3 fermions (2 up, 1 down) with Coulomb and linear forces in 3D

In the 3D continuum (ħ = 1), 3 fermions (2 up, 1 down) have H = Σ pᵢ²/2 + Σ (−1/rᵢⱼ + rᵢⱼ), with 3 pairs. Bound the lowest energy E at zero total momentum.

Final and intermediate bounds are rounded outwards (lower ones down, upper ones up), with their coefficients rounded in the safe direction. Gaps come from the printed numbers.

1. Hall and Post's identity. At zero total momentum Σ pᵢ² = Σ (pᵢ − pⱼ)²/3, so H is 2/3 of a sum over pairs of h = −∇² − 3/(2r) + 3r/2. Total spin at least 1/2 makes at least 3·3·1/8 + 3/8 = 3/2 of the 3 pairs triplets on average, and those are odd in r. Odd levels lie higher, so that least number is the worst case.

2. A Coulomb envelope. Positive powers of r are convex in 1/r, so they lie above their tangents, and −∇² − g/r ≥ −g²/(2ℓ + 2)² at angular momentum ℓ.
Touching at r = 0.8, h ≥ −∇² + 2.4 − 2.46/r ≥ 2.4 − 2.46²/4 = 0.8871 for even pairs.
Touching at r = 1.6, h ≥ −∇² + 4.8 − 5.34/r ≥ 4.8 − 5.34²/16 ≥ 3.0177 for odd pairs.
So E ≥ 0.8871 + 3.0177 ≥ 3.904.

3. Local energies. If φu > 0 and Q = r(h − ε)(φu)/φ ≥ 0, then h ≥ ε at that angular momentum, by Barta's inequality. The polynomial u is the series solution of Q = 0, cut off and rounded down.
Even pairs are lowest at ℓ = 0.
ε = 1.14, φ = exp(−1.7r): Q = −ru″ − (2 − 3.4r)u′ + (1.9 − 4.03r + 1.5r²)u.
Then u = 1 + 0.95r gives Q ≥ r − 2.33r² + 1.42r³ ≥ 0, as 2.33² ≤ 4·1.00·1.42.
ε = 1.28, φ = exp(−2.2r): Q = −ru″ − (2 − 4.4r)u′ + (2.9 − 6.12r + 1.5r²)u.
Then u = 1 + 1.45r + 0.744r² gives Q ≥ 0.001r + 1.330r² − 2.379r³ + 1.116r⁴ ≥ 0, as 2.379² ≤ 4·1.330·1.116.
ε = 1.34, φ = exp(−2.6r): Q = −ru″ − (2 − 5.2r)u′ + (3.7 − 8.1r + 1.5r²)u.
Then u = 1 + 1.85r + 1.394r² + 0.5142r³ gives Q ≥ 0.001r + 1.4076r³ − 2.0741r⁴ + 0.7713r⁵ ≥ 0, as 2.0741² ≤ 4·1.4076·0.7713.
Odd pairs are lowest at ℓ = 1.
ε = 3.1, φ = r·exp(−1.6r): Q = −ru″ − (4 − 3.2r)u′ + (4.9 − 5.66r + 1.5r²)u.
Then u = 1 + 1.2r gives Q ≥ 0.1 + 4.06r − 5.30r² + 1.8r³ ≥ 0, as 5.30² ≤ 4·4.06·1.8.
ε = 3.29, φ = r·exp(−2r): Q = −ru″ − (4 − 4r)u′ + (6.5 − 7.29r + 1.5r²)u.
Then u = 1 + 1.62r + 0.972r² gives Q ≥ 0.02 + 3.784r² − 4.656r³ + 1.458r⁴ ≥ 0, as 4.656² ≤ 4·3.784·1.458.
ε = 3.37, φ = r·exp(−2.4r): Q = −ru″ − (4 − 4.8r)u′ + (8.1 − 9.13r + 1.5r²)u.
Then u = 1 + 2.02r + 1.69r² + 0.720r³ gives Q ≥ 0.02 + 0.028r + 0.0104r² + 3.800r³ − 4.039r⁴ + 1.08r⁵ ≥ 0, as 4.039² ≤ 4·3.800·1.08.
The first polynomials give E ≥ 1.14 + 3.1 = 4.24, and the last E ≥ 1.34 + 3.37 = 4.71.

4. A trial state. Fill the unit oscillator's orbitals, labelled by Cartesian quanta: (0,0,0) (1,0,0) for spin up; (0,0,0) for spin down. The pair distribution follows from the form factors ⟨a|e^(ik·r)|b⟩, quoted without e^(−x/2), where x = k²/2. Each mode contributes the Laguerre polynomial Lₙ(y) on the diagonal, and the squared modulus (m!/n!)y^(n−m)[Lₘ^(n−m)(y)]² between m < n quanta, with y half the square of that component of k. The squared form factors between different orbitals average to x/3 for (0,0,0)(1,0,0).
Averaged over directions, the square of the diagonal form factors' sum is 9 − 2x + x²/5.
Exchange removes the sum of all squared moduli, 2 + x²/5 (spin up) and 1 (spin down).
Halving the rest, Σ⟨e^(ik·rᵢⱼ)⟩ = (3 − x)e^(−x). By Fourier transformation, xʲe^(−x) adds to ⟨rˢ⟩ the Gaussian's value times (−s/2)(1 − s/2)…(j − 1 − s/2).
In Σ⟨1/rᵢⱼ⟩ the powers of x count as 1, 1/2 times √(2/π), which gives (3 − 1/2)·√(2/π) ≥ 1.9947.
In Σ⟨rᵢⱼ⟩ the powers of x count as 1, −1/2 times 2√(2/π), which gives (3 + 1/2)·2√(2/π) ≤ 5.5852.
No particle can lose a quantum, so the centre of mass is in its ground state, and the relative motion has the oscillator energy 1 + 3 = 4, half of it kinetic.

5. The upper bound. Stretching that state by t gives ⟨H⟩ ≤ 2/t² − 1.9947/t + 5.5852t. At t = 0.76, E ≤ 5.083.

Result: 4.71 ≤ E ≤ 5.083. Relative to the trial state's kinetic energy, 2/0.76² ≈ 3.46, the gaps are 34.1% (Coulomb envelope), 24.4% (first polynomial) and 10.8% (last polynomial). The pair's numerical solution, which guided each ε, would give 4.856 (uncertified).

Second case. 3 fermions (2 up, 1 down) have H = Σ pᵢ²/2 + Σ (−1/rᵢⱼ + 2rᵢⱼ), with 3 pairs.

1. Hall and Post's identity. At zero total momentum Σ pᵢ² = Σ (pᵢ − pⱼ)²/3, so H is 2/3 of a sum over pairs of h = −∇² − 3/(2r) + 3r. Total spin at least 1/2 makes at least 3·3·1/8 + 3/8 = 3/2 of the 3 pairs triplets on average, and those are odd in r.

2. A Coulomb envelope.
Touching at r = 0.7, h ≥ −∇² + 4.2 − 2.97/r ≥ 4.2 − 2.97²/4 ≥ 1.9947 for even pairs.
Touching at r = 1.3, h ≥ −∇² + 7.8 − 6.57/r ≥ 7.8 − 6.57²/16 ≥ 5.1021 for odd pairs.
So E ≥ 1.9947 + 5.1021 ≥ 7.096.

3. Local energies.
Even pairs are lowest at ℓ = 0.
ε = 2.4, φ = exp(−2r): Q = −ru″ − (2 − 4r)u′ + (2.5 − 6.4r + 3r²)u.
Then u = 1 + 1.25r gives Q ≥ 1.725r − 5r² + 3.75r³ ≥ 0, as 5² ≤ 4·1.725·3.75.
ε = 2.62, φ = exp(−2.6r): Q = −ru″ − (2 − 5.2r)u′ + (3.7 − 9.38r + 3r²)u.
Then u = 1 + 1.85r + 1.18r² gives Q ≥ 0.005r + 2.285r² − 5.519r³ + 3.54r⁴ ≥ 0, as 5.519² ≤ 4·2.285·3.54.
ε = 2.73, φ = exp(−3.1r): Q = −ru″ − (2 − 6.2r)u′ + (4.7 − 12.34r + 3r²)u.
Then u = 1 + 2.35r + 2.21r² + 0.982r³ gives Q ≥ 0.015r + 0.008r² + 2.659r³ − 5.488r⁴ + 2.946r⁵ ≥ 0, as 5.488² ≤ 4·2.659·2.946.
Odd pairs are lowest at ℓ = 1.
ε = 5.3, φ = r·exp(−2r): Q = −ru″ − (4 − 4r)u′ + (6.5 − 9.3r + 3r²)u.
Then u = 1 + 1.6r gives Q ≥ 0.1 + 7.5r − 11.9r² + 4.8r³ ≥ 0, as 11.9² ≤ 4·7.5·4.8.
ε = 5.64, φ = r·exp(−3r): Q = −ru″ − (4 − 6r)u′ + (10.5 − 14.64r + 3r²)u.
Then u = 1 + 2.62r + 2.85r² + 1.59r³ gives Q ≥ 0.02 + 0.09r + 0.1482r² + 11.45r³ − 14.73r⁴ + 4.77r⁵ ≥ 0, as 14.73² ≤ 4·11.45·4.77.
ε = 5.72, φ = r·exp(−3.3r): Q = −ru″ − (4 − 6.6r)u′ + (11.7 − 16.61r + 3r²)u.
Then u = 1 + 2.925r + 3.691r² + 2.573r³ + 1.018r⁴ gives Q ≥ 0.0075r + 0.00765r² + 0.01299r³ + 7.1212r⁴ − 9.1900r⁵ + 3.054r⁶ ≥ 0, as 9.1900² ≤ 4·7.1212·3.054.
The first polynomials give E ≥ 2.4 + 5.3 = 7.7, and the last E ≥ 2.73 + 5.72 = 8.45.

4. A trial state. As in the last case.

5. The upper bound. Stretching that state by t gives ⟨H⟩ ≤ 2/t² − 1.9947/t + 11.171t. At t = 0.63, E ≤ 8.911.

Result: 8.45 ≤ E ≤ 8.911. Relative to the trial state's kinetic energy, 2/0.63² ≈ 5.04, the gaps are 36.0% (Coulomb envelope), 24.0% (first polynomial) and 9.1% (last polynomial). The pair's numerical solution would give 8.650 (uncertified).